# Onsager's bound, improved by the squares of the random-phase approximation: 6 electrons in 4 orbitals of CoFH⁻

CoFH⁻, bent to 120°. It lies in the xy plane. Bond lengths in Å: Co–H 1.55. We keep 6 electrons in 4 localized RHF/def2-SVP orbitals, and freeze the other 32. Filled in the mean field: 1 = σ(Co–H), 2 = dxz(Co), 3 = sd(Co). Empty: 4 = σ*(Co–H).

H = Σ h_pq E_pq + ½ Σ (pq|rs) (E_pq E_rs − δ_qr E_ps), where E_pq = a†_p↑ a_q↑ + a†_p↓ a_q↓. It is defined by these rounded integrals, in units of 5 millihartree, with h_pq = h_qp and (pq|rs) = (qp|rs) = (rs|pq). Any others are zero.
h11 = −416, h22 = −648, h33 = −537, h44 = −375, h13 = 74, h14 = −29, h34 = 135
(11|11) = 101, (11|22) = 74, (11|33) = 66, (11|44) = 72, (22|22) = 186, (22|33) = 140, (22|44) = 96, (33|33) = 119, (33|44) = 83, (44|44) = 74
(12|12) = 1, (13|13) = 5, (14|14) = 17, (23|23) = 3, (24|24) = 2, (34|34) = 17
(11|13) = −7, (11|14) = −20, (11|34) = −10, (22|13) = −22, (22|14) = 17, (22|34) = −43, (33|13) = −17, (33|14) = 13, (33|34) = −32, (44|13) = −10, (44|14) = −2, (44|34) = −17
(12|23) = −1, (12|24) = 1, (13|14) = −2, (13|34) = 9, (14|34) = −6, (23|24) = −1

Proved bounds are rounded outwards, the gaps between them come from the printed numbers, and a number after “at most” is rounded up. Means, estimates and other approximate numbers below are rounded one at a time, so a list of them can miss its exact total in the last digit, and one that shows as zero may just be small. The bounds and gains that are used to compare choices come from unrounded coefficients, so a proof with rounded ones can differ from them. Choices that are combined are tuned again together, so their gains do not simply add.

The aim is to bound the lowest energy E of 6 electrons from below, by writing H as nonnegative operators plus a one-electron operator. Write E12 for E_pq with p = 1 and q = 2, n1 = E11, T12 = E12 + E21 and |A|² = A†A.

## The repulsion as a sum of squares

Measure the densities from their mean-field values: δn1 = n1 − 2, δn2 = n2 − 2, δn3 = n3 − 2 and δn4 = n4. Let X_pq be δn_p for p = q and T_pq for p < q, and W = ½ Σ (pq|rs) X_pq X_rs, summed over p ≤ q and r ≤ s. Then H − W = Σ h_pq E_pq + J − S. Here J is the mean field's Hartree potential less its Hartree energy, and S = ½ Σ (pr|rq) E_pq is the self-interaction:
J = −1932 + 482 n1 + 800 n2 + 650 n3 + 502 n4 − 92 T13 + 20 T14 − 170 T34
S = 62 n1 + 96 n2 + 72 n3 + 55 n4 − 15.5 T13 − 6 T14 − 26 T34

Completing the square in each X in turn (a Cholesky factorization) writes W as a sum of squares of Hermitian operators, whose weights are all positive: δn1 51, δn2 66, δn3 6.1, δn4 2.8, T12 0.50, T13 1.1, T14 1.8, T23 1.0, T24 0.50, T34 0.099. Dropping W, as Onsager did, leaves
H ≥ −1932 + 4 n1 + 56 n2 + 41 n3 + 72 n4 − 2.5 T13 − 3 T14 − 9 T34
A one-electron operator is least when the lowest eigenvectors of its matrix are filled with two electrons each. Its eigenvalues, rounded down, are 3.63, 38.86, 56 and 74.49, so E ≥ −1932 + 2·3.63 + 2·38.86 + 2·56 = −1735.02. Here and below, weights and slacks are shown rounded, but the weights' signs and the bounds on the eigenvalues were checked in exact arithmetic.

## A trial state

H is small enough to diagonalize numerically, so we use the ground state and its energy to choose a short trial state, allowing up to seven configurations and 26 determinants in all. For an upper bound, mix these configurations, where |↑2↓2⟩ means a†_1↑ a†_2↑ a†_2↓ a†_3↓ a†_4↑ a†_4↓ acting on the vacuum, and so on:
φ1 = |2220⟩
φ2 = |2202⟩
φ3 = |0222⟩
φ4 = |↑2↓2⟩ − |↓2↑2⟩
φ5 = |22↑↓⟩ − |22↓↑⟩
The determinant |2220⟩ has the energy −2·416 − 2·648 − 2·537 + 101 + 186 + 119 + 4·74 + 4·66 + 4·140 − 2·1 − 2·5 − 2·3 = −1694. By the Slater–Condon rules, the lower triangle of ⟨φi|H + 1694|φj⟩ is
φ1: 0
φ2: 17, 105
φ3: 17, 5, 185
φ4: 12, 20, 0, 212
φ5: 0, 30, 4, 46, 112
Take ψ = 50 φ1 − 8 φ2 − 4 φ3 − 3 φ4 + 3 φ5. Then ⟨ψ|H + 1694|ψ⟩ = −12488 and ⟨ψ|ψ⟩ = 2616, so E ≤ −1694 − 12488/2616 ≤ −1698.77.

## Where the slack is

Dropping W treats every X as if it could stay at zero. But in |2220⟩ a transition density T_ia, from an orbital i to an emptier orbital a, has ⟨T_ia²⟩ = n_i − n_a, so the loss should be near ½ Σ (n_i − n_a)(ia|ia) = 17 + 2 + 17 = 36. The bounds are in fact about 36.25 apart, of which ⟨W⟩ in ψ is 29.90, and 6.35 is the one-electron operator's mean in ψ above its minimum.

## Squares that nearly vanish on the ground state

The de-excitation E_ia gives zero on the mean-field state, so a square built around it wastes little. With a little T_ia added, w E_ia + c T_ia = (w + c) E_ia + c E_ai has the form of an annihilation operator of the random-phase approximation. For any C = Σ c_pq X_pq and w > 0,
|w E_ia + C|²/w = w E_ai E_ia + ½ (T_ia C + C T_ia) + C²/w + ½ [E_ai − E_ia, C].
The two middle terms come out of W. The commutator is a one-electron operator, by [E_pq, E_rs] = δ_qr E_ps − δ_ps E_rq. The first term has to be paid for by the gap between the two orbitals' levels, which are the coefficients of n_i and n_a in the bound on H above. The operator E_ai E_ia is at most 2, and vanishes if a is empty or i is full, so for any split w = u + v with u, v ≥ 0,
2u (2 − n_i) + 2v n_a − w E_ai E_ia ≥ 0.
Subtracting this from H raises level i by 2u and lowers level a by 2v. For an estimate take C = c T_ia alone. It uses up the term ½ K T_ia² of W, where K = (ia|ia), when c + c²/w = K/2, and its commutator c (n_a − n_i) then gains c for each electron that i has more than a. The levels meet when 2w + 2c reaches their gap Δ, which gives c = KΔ/(2K + 2Δ).

| excitation i → a | K | Δ | c | w | estimated gain |
| --- | --- | --- | --- | --- | --- |
| 1 → 4 | 17 | 68 | 6.8 | 27.2 | 13.6 |
| 2 → 4 | 2 | 16 | 0.9 | 7.1 | 1.8 |
| 3 → 4 | 17 | 31 | 5.5 | 10.0 | 11.0 |

Excitations that share an orbital have to share its distance from the Fermi level, so begin with the best set that share none, leaving out any that gains under a tenth as much as the largest. That is 1 → 4 alone, for an estimated gain of 13.6. Once T_ia² is used up, W can stay positive only if its other terms with T_ia go too. So each further X_pq enters C with about (ia|pq)/(1 + 2c/w), less whatever any other squares already take of that coupling. Since all the levels have to fit around one Fermi level, we take w and its split into u and v from a numerical optimization of every coefficient, and then tune them to suit this rule for C.

For 1 → 4 take u = 18 and v = 0:
72 − 36 n1 − 18 E41E14 ≥ 0
|18 E14 + C14|²/18 ≥ 0, with C14 = 6.28 T14 − 11.8 δn1 + 10 δn2 + 7.6 δn3 − 1.2 δn4 − 1.2 T13 − 3.5 T34
½ [E41 − E14, C14] = −6.28 n1 + 6.28 n4 + 1.75 T13 − 5.3 T14 − 0.6 T34

Subtract all these nonnegative operators from H. An exact Cholesky factorization confirms that what remains of W is still a sum of squares. Its terms in the T_ia² are roughly
0.029 T14² + 1.0 T24² + 7.8 T34²
Dropping it leaves
H ≥ −2004 + 46.28 n1 + 56 n2 + 41 n3 + 65.72 n4 − 4.25 T13 + 2.3 T14 − 8.4 T34
Its eigenvalues, rounded down, are 37.11, 47.04, 56 and 68.84, so E ≥ −2004 + 2·37.11 + 2·47.04 + 2·56 = −1723.7.

The lower bound is at most 24.93 below the upper bound. Evaluating each nonnegative part in ψ shows where that slack lies.

| part | slack |
| --- | --- |
| the bound on E41E14 | 0.34 |
| the square for 1 → 4 | 2.79 |
| what remains of W | 15.44 |
| the one-electron part | 6.36 |

## What to add next

- A square for another excitation takes its exchange integral out of W, but competes for the same gaps.
- The bound on E_ai E_ia is loose when both electrons have moved from i to a. Squares of pair operators can put that slack to use. A plain square leaves a loss of K − 2c = K²/(K + Δ), which is roughly twice the pair's true correlation energy, so they should win back about half of that.
- Any sum q of the δn is an integer, so q(q + 1) ≥ 0 and q(q − 1) ≥ 0. Subtracting a multiple of the first spends some of W to lower those orbitals' levels, and of the second to raise them, which can leave more room for u and v.
- A leftover term in T_ia lets the one-electron part mix i and a without paying any repulsion. Centring the squares on another density adds that density's potential, which can cancel the term.

With every coefficient optimized numerically, the inequalities used so far would give about −1723.31. The table has a selection of candidates. The last column is how much each candidate would add to that, optimized in the same way (computed, not proved).

| candidate | evidence | gain |
| --- | --- | --- |
| a square for 2 → 4 | what remains of W's T24² term is 1.9 in ψ, and level 4 is now 9.7 above level 2 | 2.38 |
| a square for 3 → 4 | what remains of W's T34² term is 10.8 in ψ, and level 4 is now 24.7 above level 3 | 7.31 |
| pair squares for 1 → 4 | ½ K²/(K + Δ) ≈ 1.70 | 0.97 |
| an upward shift of levels 1 and 4 | now at 46.3 and 65.7 | 0.51 |
| a downward shift of level 2 | now at 56.0 | 0.00 |
| new centres | T34 has the coefficient −8.4, and level 4 is now 24.7 above level 3 | 5.39 |

Go through the best candidates in order of gain, keeping each that still adds enough to those already kept, up to three now and two more in a second and last round. What counts as enough is set afresh in each round, from its best gain and the distance to the upper bound. Take a square for 3 → 4, new centres and a square for 2 → 4, for a bound of about −1705.76.

After that the others would add: pair squares for 1 → 4, 1.27; an upward shift of levels 1 and 4, 0.59; a downward shift of level 2, 0.10.

Take pair squares for 1 → 4 as well, for a bound of about −1704.49.

## The improved proof

Start again from Onsager's form of H, with new weights and with operators D in place of the C. The weights are found as before, and the D follow the same rule as the C. With that rule and the rounding, the proof can fall short of the optimized bound.

With the pair operator P_p = a_p↓ a_p↑, the bound on E_ai E_ia still holds after subtracting 2u |P_i†|² + 2v |P_a|². Put in their place 2u |P_i† + t P_a†|² + 2v |P_a + t P_i|², which nearly vanish if −t is near the amplitude for moving the pair from i to a. Since 2 (P_a†P_i + P_i†P_a) = T_ia² − 2 E_ai E_ia + n_a − n_i, 2|P_i|² ≤ n_i and 2|P_a†|² ≤ 2 − n_a, that gives
2u (2 − n_i) + 2v n_a + ½ s (T_ia² + n_a − n_i) + u t² (2 − n_a) + v t² n_i − w E_ai E_ia ≥ 0,
where s = 2 (u + v) t and w = u + v + s. We round u t² and v t² up.

For 1 → 4 take u = 21.2, v = 0 and s = 5.8, so that t ≈ 0.14:
85.6 − 45.3 n1 + 2.5 n4 + 2.9 T14² − 27 E41E14 ≥ 0
|27 E14 + D14|²/27 ≥ 0, with D14 = 4.68 T14 − 15.8 δn1 + 9.6 δn2 + 7.4 δn3 − 2.8 δn4 − 0.8 T13 − 2.94 T34
½ [E41 − E14, D14] = −4.68 n1 + 4.68 n4 + 1.47 T13 − 6.5 T14 − 0.4 T34

For 3 → 4 take u = 8.5 and v = 0:
34 − 17 n3 − 8.5 E43E34 ≥ 0
|8.5 E34 + D34|²/8.5 ≥ 0, with D34 = 5.1 T34 − 6.1 δn1 − 18.6 δn2 − 13.8 δn3 − 8 δn4 + 4 T13 − 0.93 T14
½ [E43 − E34, D34] = −5.1 n3 + 5.1 n4 + 0.465 T13 + 2 T14 − 2.9 T34

For 2 → 4 take u = 5.2 and v = 0:
20.8 − 10.4 n2 − 5.2 E42E24 ≥ 0
|5.2 E24 + D24|²/5.2 ≥ 0, with D24 = 0.85 T24 + 0.8 T12 − 0.8 T23
½ [E42 − E24, D24] = −0.85 n2 + 0.85 n4 + 0.4 T14 − 0.4 T34

To recentre, replace each X by X − x in the D and in what remains of W, and each E_ia in its square by E_ia − x_ia/2. These squares stay nonnegative, and the commutators don't change. The x are tuned numerically along with the weights, and x_ia tends to have the opposite sign to the leftover coefficient of T_ia:
−0.04 for δn1, −0.02 for δn2, −0.14 for δn3, 0.2 for δn4, 0.14 for T13, 0.04 for T14, 0.08 for T34
The old squares minus the new ones is linear in the X, and joins the one-electron part. It is Σ (pq|rs) x_pq (X_rs − ½ x_rs) + ½ Σ (w − 2s) x_ia (T_ia − ½ x_ia). That comes to
50.78104 − 2.94 n1 − 12.92 n2 − 9.92 n3 − 4.46 n4 + 2.44 T13 − 1.532 T14 + 5.06 T34

Subtract all these nonnegative operators from H. An exact Cholesky factorization confirms that what remains of W is still a sum of squares. Its terms in the T_ia² are roughly
0.0070 T14² + 0.011 T24² + 0.020 T34²
Dropping it leaves
H ≥ −2021.61896 + 51.04 n1 + 54.33 n2 + 53.18 n3 + 54.41 n4 − 1.995 T13 − 0.432 T14 − 0.24 T34
Its eigenvalues, rounded down, are 49.79, 54.33, 54.37 and 54.46, so E ≥ −2021.61896 + 2·49.79 + 2·54.33 + 2·54.37 = −1704.63896.

The lower bound is at most 5.87 below the upper bound. Evaluating each nonnegative part in ψ shows where that slack lies.

| part | slack |
| --- | --- |
| the bound on E41E14 | 0.29 |
| the square for 1 → 4 | 0.83 |
| the bound on E43E34 | 0.47 |
| the square for 3 → 4 | 2.63 |
| the bound on E42E24 | 0.00 |
| the square for 2 → 4 | 0.31 |
| what remains of W | 1.23 |
| the one-electron part | 0.10 |
| rounding of the total and of the rows above | 0.01 |

## Result

So, rounding outwards, −1704.64 ≤ E ≤ −1698.77 is proved for this Hamiltonian. The window is 5.87 wide (about 29 millihartree), against the 4.77 by which the upper bound lies below the mean-field determinant. Diagonalizing in floating point gives E ≈ −1698.81, which isn't part of the proof.

# The same method for 5 electrons in 4 orbitals of the radical [CH2]C(C)=N with its C2–N bond stretched to 1.50 Å

The radical C₃H₆N (SMILES [CH2]C(C)=N, with its heavy atoms numbered from the left), with its C2–N bond stretched from 1.30 to 1.50 Å. We keep 5 electrons in 4 localized ROHF/cc-pVDZ orbitals of the doublet, and freeze the other 26. Filled in the mean field: 1 = sp(N), 2 = σ(C2–N). Half filled: 3 = p(N). Empty: 4 = σ*(C2–N).

H = Σ h_pq E_pq + ½ Σ (pq|rs) (E_pq E_rs − δ_qr E_ps), where E_pq = a†_p↑ a_q↑ + a†_p↓ a_q↓. It is defined by these rounded integrals, in millihartree, with h_pq = h_qp and (pq|rs) = (qp|rs) = (rs|pq). Any others are zero.
h11 = −2861, h22 = −3020, h33 = −2535, h44 = −2025, h12 = −228, h14 = 58, h24 = 405
(11|11) = 763, (11|22) = 498, (11|33) = 578, (11|44) = 495, (22|22) = 740, (22|33) = 520, (22|44) = 671, (33|33) = 595, (33|44) = 499, (44|44) = 668
(12|12) = 27, (13|13) = 72, (14|14) = 36, (23|23) = 39, (24|24) = 171, (34|34) = 24
(11|12) = 27, (11|14) = 13, (11|24) = −139, (22|12) = 26, (22|14) = −47, (22|24) = −39, (33|12) = 21, (33|14) = −5, (33|24) = −125, (44|12) = 15, (44|14) = −38, (44|24) = −11
(12|14) = −24, (12|24) = −19, (13|23) = 28, (13|34) = −17, (14|24) = −10, (23|34) = −27

The aim is to bound the lowest energy E of 5 electrons from below, by writing H as nonnegative operators plus a one-electron operator.

## The repulsion as a sum of squares

Measure the densities from their mean-field values: δn1 = n1 − 2, δn2 = n2 − 2, δn3 = n3 − 1 and δn4 = n4. Then H − W = Σ h_pq E_pq + J − S.
J = −7491.5 + 3100 n1 + 2996 n2 + 2791 n3 + 2831 n4 + 127 T12 − 73 T14 − 481 T24
S = 449 n1 + 488.5 n2 + 365 n3 + 449.5 n4 + 35.5 T12 − 30.5 T14 − 50.5 T24

Completing the square in each X in turn (a Cholesky factorization) writes W as a sum of squares of Hermitian operators, whose weights are all positive: δn1 382, δn2 207, δn3 54, δn4 27, T12 12, T13 36, T14 2.9, T23 14, T24 43, T34 2.6. Dropping W, as Onsager did, leaves
H ≥ −7491.5 − 210 n1 − 512.5 n2 − 109 n3 + 356.5 n4 − 136.5 T12 + 15.5 T14 − 25.5 T24
Its eigenvalues, rounded down, are −565.4, −158.6, −109 and 357.9, so E ≥ −7491.5 − 2·565.4 − 2·158.6 − 109 = −9048.5.

## A trial state

H is small enough to diagonalize numerically, so we use the ground state and its energy to choose a short trial state, allowing up to seven configurations and 26 determinants in all. For an upper bound, mix these configurations, where |22↑0⟩ means a†_1↑ a†_1↓ a†_2↑ a†_2↓ a†_3↑ acting on the vacuum, and so on:
φ1 = |22↑0⟩
φ2 = |20↑2⟩
φ3 = |2↑↑↓⟩ − 2|2↑↓↑⟩ + |2↓↑↑⟩
φ4 = |↑↓↑2⟩ − |↓↑↑2⟩
φ5 = |02↑2⟩
The determinant |22↑0⟩ has the energy −2·2861 − 2·3020 − 2535 + 763 + 740 + 4·498 + 2·578 + 2·520 − 2·27 − 72 − 39 = −8771. By the Slater–Condon rules, the lower triangle of ⟨φi|H + 8771|φj⟩ is
φ1: 0
φ2: 171, 1861
φ3: 81, −81, 4737
φ4: 20, −308, 51, 3279
φ5: 36, 27, 0, −310, 1871
Take ψ = 50 φ1 − 5 φ2 − φ3 − φ4 − φ5. Then ⟨ψ|H + 8771|ψ⟩ = −46926 and ⟨ψ|ψ⟩ = 2534, so E ≤ −8771 − 46926/2534 ≤ −8789.5.

## Where the slack is

Dropping W treats every X as if it could stay at zero. But in |22↑0⟩ a transition density T_ia, from an orbital i to an emptier orbital a, has ⟨T_ia²⟩ = n_i − n_a, so the loss should be near ½ Σ (n_i − n_a)(ia|ia) = 0.5·72 + 36 + 0.5·39 + 171 + 0.5·24 = 274.5. The bounds are in fact about 259.0 apart, of which ⟨W⟩ in ψ is 236.5, and 22.5 is the one-electron operator's mean in ψ above its minimum.

## Squares that nearly vanish on the ground state

| excitation i → a | K | Δ | c | w | estimated gain |
| --- | --- | --- | --- | --- | --- |
| 1 → 3 | 72 | 101 | 21.02 | 29 | 21 |
| 1 → 4 | 36 | 566.5 | 17 | 266 | 34 |
| 2 → 3 | 39 | 403.5 | 18 | 184 | 18 |
| 2 → 4 | 171 | 869 | 71.4 | 363 | 143 |
| 3 → 4 | 24 | 465.5 | 11.4 | 221 | 11 |

Excitations that share an orbital have to share its distance from the Fermi level, so begin with the best set that share none, leaving out any that gains under a tenth as much as the largest. That is 1 → 3 and 2 → 4, for an estimated gain of 164. Once T_ia² is used up, W can stay positive only if its other terms with T_ia go too. So each further X_pq enters C with about (ia|pq)/(1 + 2c/w), less whatever any other squares already take of that coupling.

For 1 → 3 take u = 7 and v = 0:
28 − 14 n1 − 7 E31E13 ≥ 0
|7 E13 + C13|²/7 ≥ 0, with C13 = 12.6 T13 + 6 T23 − 4 T34
½ [E31 − E13, C13] = −12.6 n1 + 12.6 n3 − 3 T12 + 2 T14

For 2 → 4 take u = 27 and v = 150:
108 − 54 n2 + 300 n4 − 177 E42E24 ≥ 0
|177 E24 + C24|²/177 ≥ 0, with C24 = 63 T24 − 81 δn1 − 23 δn2 − 73 δn3 − 6 δn4 − 11 T12 − 6 T14
½ [E42 − E24, C24] = −63 n2 + 63 n4 + 3 T12 − 5.5 T14 − 8.5 T24

Subtract all these nonnegative operators from H. An exact Cholesky factorization confirms that what remains of W is still a sum of squares. Its terms in the T_ia² are roughly
0.72 T13² + 18 T14² + 14 T23² + 0.076 T24² + 9.7 T34²
Dropping it leaves
H ≥ −7627.5 − 183.4 n1 − 395.5 n2 − 121.6 n3 − 6.5 n4 − 136.5 T12 + 19 T14 − 17 T24
Its eigenvalues, rounded down, are −462.5, −121.9, −121.6 and −1.2, so E ≥ −7627.5 − 2·462.5 − 2·121.9 − 121.6 = −8917.9.

The lower bound is at most 128.4 below the upper bound.

| part | slack |
| --- | --- |
| the bound on E31E13 | 0.0 |
| the square for 1 → 3 | 29.3 |
| the bound on E42E24 | 4.9 |
| the square for 2 → 4 | 17.0 |
| what remains of W | 58.3 |
| the one-electron part | 18.9 |

## What to add next

With every coefficient optimized numerically, the inequalities used so far would give about −8916.5. The table has a selection of candidates. The last column is how much each candidate would add to that, optimized in the same way (computed, not proved).

| candidate | evidence | gain |
| --- | --- | --- |
| a square for 1 → 4 | what remains of W's T14² term is 34 in ψ, and level 4 is now 177 above level 1 | 30.7 |
| a square for 2 → 3 | what remains of W's T23² term is 14 in ψ, and level 3 is now 274 above level 2 | 2.7 |
| a square for 3 → 4 | what remains of W's T34² term is 10 in ψ, and level 4 is now 115 above level 3 | 7.6 |
| pair squares for 2 → 4 | ½ K²/(K + Δ) ≈ 14.1 | 15.2 |
| a downward shift of level 1 | now at −183 | 11.3 |
| an upward shift of levels 2 and 4 | now at −396 and −7 | 0.0 |
| a downward shift of level 3 | now at −122 | 0.0 |
| an upward shift of level 3 | now at −122 | 9.6 |
| new centres | T14 has the coefficient 19, and level 4 is now 177 above level 1 | 16.9 |

Take a square for 1 → 4, new centres and pair squares for 2 → 4, for a bound of about −8863.4.

After that the others would add: a square for 2 → 3, 6.5; a square for 3 → 4, 6.8; a downward shift of level 1, 10.6; an upward shift of levels 2 and 4, 0.0; a downward shift of level 3, 0.0; an upward shift of level 3, 6.5.

Take a downward shift of level 1 as well, for a bound of about −8852.8.

## The improved proof

Start again from Onsager's form of H, with new weights and with operators D in place of the C.

For 1 → 3 take u = 24 and v = 0:
96 − 48 n1 − 24 E31E13 ≥ 0
|24 E13 + D13|²/24 ≥ 0, with D13 = 19.7 T13 + 10.6 T23 − 6.4 T34
½ [E31 − E13, D13] = −19.7 n1 + 19.7 n3 − 5.3 T12 + 3.2 T14

For 2 → 4 take u = 55, v = 143 and s = 60, so that t ≈ 0.15:
222.6 − 136.7 n2 + 314.7 n4 + 30 T24² − 258 E42E24 ≥ 0
|258 E24 + D24|²/258 ≥ 0, with D24 = 46.9 T24 − 101.7 δn1 − 29.7 δn2 − 91.9 δn3 − 8.9 δn4 − 14.5 T12 − 5.9 T14
½ [E42 − E24, D24] = −46.9 n2 + 46.9 n4 + 2.95 T12 − 7.25 T14 − 10.4 T24

For 1 → 4 take u = 0 and v = 55:
110 n4 − 55 E41E14 ≥ 0
|55 E14 + D14|²/55 ≥ 0, with D14 = 14.1 T14 + 5.5 δn1 − 31.9 δn2 − 6.1 δn3 − 25.3 δn4 − 16.3 T12 − 1.3 T24
½ [E41 − E14, D14] = −14.1 n1 + 14.1 n4 + 0.65 T12 + 15.4 T14 − 8.15 T24

To shift the levels take
87 δn1(δn1 + 1) ≥ 0

To recentre, replace each X by X − x in the D and in what remains of W, and each E_ia in its square by E_ia − x_ia/2. The x are tuned numerically along with the weights, and x_ia tends to have the opposite sign to the leftover coefficient of T_ia:
−0.1 for δn1, −0.04 for δn2, 0.1 for δn3, 0.04 for δn4, 0.18 for T12, 0.02 for T24
The old squares minus the new ones is linear in the X, and joins the one-electron part. It is Σ (pq|rs) x_pq (X_rs − ½ x_rs) + ½ Σ (w − 2s) x_ia (T_ia − ½ x_ia), less 2λ q(x)(q − ½ q(x)) for each shift λ q(q ± 1), where q(x) is q at X = x. That comes to
−10.941 + 0.86 n1 + 3.34 n2 + 2.14 n3 + 2.76 n4 + 3.44 T12 − 5.96 T14 + 3.9 T24

Subtract all these nonnegative operators from H. An exact Cholesky factorization confirms that what remains of W is still a sum of squares. Its terms in the T_ia² are roughly
0.13 T13² + 0.15 T14² + 15 T23² + 0.044 T24² + 10 T34²
Dropping it leaves
H ≥ −7647.041 − 214.34 n1 − 325.56 n2 − 126.56 n3 − 126.44 n4 − 131.36 T12 − 1.81 T14 − 3.05 T24
Its eigenvalues, rounded down, are −412.7, −127.4, −126.6 and −126.4, so E ≥ −7647.041 − 2·412.7 − 2·127.4 − 126.6 = −8853.841.

The lower bound is at most 64.4 below the upper bound.

| part | slack |
| --- | --- |
| the bound on E31E13 | 0.1 |
| the square for 1 → 3 | 21.9 |
| the bound on E42E24 | 2.7 |
| the square for 2 → 4 | 2.1 |
| the bound on E41E14 | 2.6 |
| the square for 1 → 4 | 6.4 |
| 87 δn1(δn1 + 1) | 0.1 |
| what remains of W | 24.6 |
| the one-electron part | 3.9 |

## Result

So, rounding outwards, −8853.9 ≤ E ≤ −8789.5 is proved for this Hamiltonian. The window is 64.4 millihartree wide, against the 18.5 by which the upper bound lies below the mean-field determinant. Diagonalizing in floating point gives E ≈ −8789.9, which isn't part of the proof.